A ±J spin glass on the square tube, repeating every 20 sites

The infinite square tube consists of the integer points (x, y, z) with y and z each 0 or 1, with metric R² = x² + y² + z². Spins σ = ±1 have H = −Σ J σσ′, with bonds on the pairs at R² = 1. The couplings have period (5,0,0). A cell's sites are a (0,0,0), b (1,0,0), c (2,0,0), d (3,0,0), e (4,0,0), f (0,1,0), g (1,1,0), h (2,1,0), i (3,1,0), j (4,1,0), k (0,0,1), l (1,0,1), m (2,0,1), n (3,0,1), o (4,0,1), p (0,1,1), q (1,1,1), r (2,1,1), s (3,1,1), t (4,1,1). Two letters name a bond, which may cross into the next cell. Unless listed, J = 1.

Sample 1: J = −1 on bl, cm, di, ej, fg, gh, ij, lm, no, ns, pt.
Sample 2: J = −1 on ab, ae, af, bl, dn, gh, gq, jt, kl, ko, no, ot, qr.
Sample 3: J = −1 on ae, af, cd, cm, dn, is, lq, no, pt.
Sample 4: J = −1 on ab, ae, di, dn, ej, gh, gq, ij, kp, lm, lq, ns, ot.

Bound each sample's ground-state energy per cell, E₀, over all configurations of the infinite lattice.

Per cell, E = −S + 2W, where S is the sum of the strengths |J|, and W is that sum over the broken (positive) terms. A loop with a negative product of J is frustrated: it must break a bond. If such loops are weighted so that those through each term add to at most its strength, their total weight is at most W. Those tried here repeat no letter, and loops must close in the infinite lattice.

Sample 1 has S = 40. Its shortest candidates have 4 terms (abgf, ablk, aejf, bchg, bcml, bgql, cdih, cdnm, chrm, deji, deon, ejto, fgqp, fjtp, ghrq, ijts, kotp, lmrq, mnsr), and the best weights give W ≥ 41/5. Allowing up to 6 terms (63 candidates) gives 9.
The certificate puts weight 1 on ablk, aejf, bchg, cdnm, fgqp, kotp, lmrq, deonsi, hijtsr. So E₀ ≥ −40 + 2·9 = −22.
Setting σ = +1 only on f, h, i, j, m, o, r, s, t breaks af, bl, ch, eo, fp, ij, ko, mn, qr, so W = 9 and E₀ = −22. The shortest loops proved 91% of W.

Sample 2 has S = 40. Its shortest candidates have 4 terms (ablk, afpk, bchg, bcml, cdnm, disn, fgqp, fjtp, ghrq, ijts, klqp, lmrq), and the best weights give W ≥ 6. Breaking bl, dn, fp, gh, ij, lq in every cell would pay for these, but gives cdeonm no break. Allowing up to 6 terms (60 candidates) gives 7.
The certificate puts weight 1 on ablk, bchg, cdnm, fgqp, lmrq, deonsi, hijtsr. So E₀ ≥ −40 + 2·7 = −26.
Setting σ = −1 only on a, k, p, q, t breaks bl, dn, fp, gh, lq, no, st, so W = 7 and E₀ = −26. The shortest loops proved 86% of W. A ground state can break terms with spare strength only at zero density, and here these are ae, af, ej, fj, ko, kp, ot, pt.

Sample 3 has S = 40. Its shortest candidates have 4 terms (abgf, aeok, afpk, bcml, bgql, cdih, cdnm, chrm, fjtp, hisr, ijts, klqp, kotp, lmrq, nots), and the best weights give W ≥ 7.
The certificate puts weight 1 on abgf, aeok, cdnm, fjtp, hisr, klqp, nots. So E₀ ≥ −40 + 2·7 = −26.
Setting σ = +1 only on d, e, i, j, o, t breaks af, cm, fj, hi, ko, lq, st, so W = 7 and E₀ = −26. Strength is spare on bc, bl, ch, de, di, ej, gh, gq, ij, lm, mr, qr.

Sample 4 has S = 40. Its shortest candidates have 4 terms (abgf, ablk, aeok, afpk, bchg, bcml, cdih, cdnm, deji, deon, disn, fgqp, ijts, mnsr), and the best weights give W ≥ 53/8. Allowing up to 6 terms (62 candidates) gives 7.
The certificate puts weight 1 on abgf, bcml, cdih, deon, ijts, mnsr, aejfpk. So E₀ ≥ −40 + 2·7 = −26.
Setting σ = −1 only on b, e, g, i, k, l, n, o breaks ak, bc, de, fg, hi, is, mn, so W = 7 and E₀ = −26. The shortest loops proved 95% of W. Strength is spare on gh, gq, hr, kl, ko, lq, ot, pq, pt, qr.

All this took 0.4 s, with the cell's loops already listed.